Ground-state phase diagram of the 3-state Potts model on the stuffed honeycomb lattice

The infinite stuffed honeycomb lattice consists of the integer points (x, y), of type A where x − y is divisible by 3 and B elsewhere, with metric R² = x² + xy + y². Each site has one of 3 colours s, and H = Σ J δ(sᵢ, sⱼ), counting each pair once, with couplings labelled by symmetry class.

class | R² | example | pairs per site
1 | 1 | (0,0) to (1,0), A–B | 2
1′ | 1 | (1,0) to (0,1), B–B | 1
3′ | 4 | (−1,0) to (1,0), B–B | 1

Bound the ground-state energy per site, E₀, for all real J₁, J₁′ and J₃′.

With spatial averages P = ⟨δ(sᵢ, sⱼ)⟩, the energy per site is E = 2J₁P₁ + J₁′P₁′ + J₃′P₃′. An inequality that holds in every state of a small cluster can be averaged over all the cluster's symmetry images. That makes it a linear constraint on these moments in any configuration, periodic or not. Below, a, b, c, … are the values on a cluster's sites, in order, and brackets give the classes of their pairs.

On the straight row a (−1,0), b (0,0), c (1,0) [ab, bc in class 1; ac in 3′], weights 1, −1, 1 give ⟨Σ N²⟩ = 3 − 4P₁ + 2P₃′ ≥ 1, or L₁ = 1 − 2P₁ + P₃′ ≥ 0. Here N is the total weight of the sites of one colour, and 3 integers with a given sum have the least Σ N² when as equal as possible.
On the equilateral triangle a (0,0), b (1,0), c (0,1) [ab, ac in 1; bc in 1′], weights −1, 1, 1 give ⟨Σ N²⟩ = 3 − 4P₁ + 2P₁′ ≥ 1, or L₂ = 1 − 2P₁ + P₁′ ≥ 0.
On a (2,0), b (1,0), c (0,1), d (0,2) [ab, bc, cd in 1′; da in 3′], one of a = b, b = c, c = d, d ≠ a must fail. Their failure rates obey 3(1 − P₁′) + (P₃′) ≥ 1, or L₃ = 2 − 3P₁′ + P₃′ ≥ 0.
On a (1,0), b (2,0), c (0,1), d (1,1), e (0,2), with [ab] for δ(a, b), add these lines, whose means follow the arrows:
  2([ad] + [cd]) + [bd] + [de] → 6P₁
  2([ab] + [ac] + [ce]) → 6P₁′
  −2[be] → −2P₃′
Over 3⁵ states the least sum is 0, so L₄ = 3P₁ + 3P₁′ − P₃′ ≥ 0.
On a (1,0), b (2,0), c (−1,1), d (0,1), e (0,2), add:
  3[de] + [ab] + [ad] + [cd] → 6P₁′
  −3[be] → −3P₃′
  [ac] + [ce] − 2[bd] → 0, in a further class 2, with R² = 3
Over 3⁵ states the least sum is −2, so L₅ = 2 + 6P₁′ − 3P₃′ ≥ 0.
On the sites of L₄, add:
  −([bd] + [de]) − 2([ad] + [cd]) → −6P₁
  2([ab] + [ac] + [ce]) → 6P₁′
  −[be] → −P₃′
Over 3⁵ states the least sum is −3, so L₆ = 3 − 6P₁ + 6P₁′ − P₃′ ≥ 0.

These, with the obvious P₁ ≥ 0, P₁′ ≥ 0, P₃′ ≥ 0 and 1 − P₃′ ≥ 0, enclose a polytope with 12 vertices. As E is linear, its least value at a vertex bounds E₀ from below.

vertex | k with Lₖ = 0 | P₁ | P₁′ | P₃′ | E
I | 1, 2, 3 | 1 | 1 | 1 | 2J₁ + J₁′ + J₃′
II | 1, 2, 6 | 1/2 | 0 | 0 | J₁
III | 3 | 0 | 1 | 1 | J₁′ + J₃′
IV | 4 | 0 | 0 | 0 | 0
V | 2, 6 | 2/3 | 1/3 | 1 | (4J₁ + J₁′ + 3J₃′)/3
VI | 1, 3 | 1/2 | 2/3 | 0 | (3J₁ + 2J₁′)/3
VII | 3 | 0 | 2/3 | 0 | 2J₁′/3
VIII | 4 | 0 | 1/3 | 1 | (J₁′ + 3J₃′)/3
IX | 5, 6 | 1/2 | 1/6 | 1 | (6J₁ + J₁′ + 6J₃′)/6
X | 4, 5 | 1/6 | 1/6 | 1 | (2J₁ + J₁′ + 6J₃′)/6
XI | 5, 6 | 7/18 | 0 | 2/3 | (7J₁ + 6J₃′)/9
XII | 4, 5 | 2/9 | 0 | 2/3 | (4J₁ + 6J₃′)/9

Periodic structures realize these:
I: colour 1 everywhere.
II: colour 1 where x − y ≡ 2 mod 3; otherwise colour 2 (3-site cell).
III: colour 1 on type A and colour 2 on type B.
IV: colour 1 where x − y ≡ 0 mod 3; colour 2 for 1; otherwise colour 3 (3-site cell).
V: colour 1 where x − y ≡ 0, 1, 5 mod 6; otherwise colour 2 (6-site cell).
VI: colour 1 where x − y ≡ 0, 4, 5 mod 6; otherwise colour 2 (6-site cell).
VII: colour 1 where x − y ≡ 1, 2 mod 6; colour 2 for 0, 3; otherwise colour 3 (6-site cell).
VIII: colour 1 where x − y ≡ 0, 3 mod 6; colour 2 for 1, 5; otherwise colour 3 (6-site cell).
IX: colour 1 at (0,1), (2,1); colour 2 at (0,0), (3,0), (3,1), (1,3); otherwise colour 3, with periods (2,2), (−2,4) (12-site 2×2 cell).
X: colour 1 at (0,0), (2,0), (3,0), (0,2); colour 2 at (1,0), (0,1), (2,1), (1,2); otherwise colour 3, with periods (2,2), (−2,4) (12-site 2×2 cell).
XI: colour 1 at (1,−1), (−1,0), (0,0), (3,0), (4,0), (0,1), (2,1), (0,5); colour 2 at (2,−1), (2,0), (1,1), (3,1), (4,1), (5,1), (0,2), (1,3), (1,5); otherwise colour 3, with periods (3,3), (−3,6) (27-site 3×3 cell).
XII: colour 1 at (0,0), (2,0), (3,1), (5,1), (0,2), (1,3), (1,5); colour 2 at (1,−1), (−1,0), (4,0), (0,1), (1,1), (2,1), (4,1), (0,3), (0,5); otherwise colour 3, with periods (3,3), (−3,6) (27-site 3×3 cell).

As all 12 are realized, the bound is always exact. A realized vertex is a ground state wherever no adjacent vertex (in brackets) is lower, for example:
VI: 3J₁ + J₁′ + 3J₃′ ≥ 0 (I), J₁′ ≤ 0 (II), J₁ ≤ 0 (VII).
VII: J₁′ + 3J₃′ ≥ 0 (III), J₁′ ≤ 0 (IV), J₁ ≥ 0 (VI).
VIII: J₁′ ≥ 0 (III), J₁′ + 3J₃′ ≤ 0 (IV), 2J₁ ≥ J₁′ (X).
IX: 2J₁ + J₁′ ≥ 0 (V), J₁ ≤ 0 (X), 4J₁ + 3J₁′ + 6J₃′ ≤ 0 (XI).
X: J₁′ ≥ 2J₁ (VIII), J₁ ≥ 0 (IX), 2J₁ ≥ 3J₁′ + 6J₃′ (XII).
XI: J₁ ≥ 3J₃′ (II), 4J₁ + 3J₁′ + 6J₃′ ≥ 0 (IX), J₁ ≤ 0 (XII).
XII: 2J₁ + 3J₃′ ≤ 0 (IV), 3J₁′ + 6J₃′ ≥ 2J₁ (X), J₁ ≥ 0 (XI).

The last table starts from the box in which each moment has its own range, and admits the Lₖ by cluster size. It counts the region's vertices and those that a structure realizes. The searches whose results were kept took 0.2 s.

inequalities | vertices | realized | relative volume
none | 8 | 3 | 1.91
up to 3 sites | 8 | 4 | 1.27
up to 4 sites | 8 | 6 | 1.06
up to 5 sites | 12 | 12 | 1.00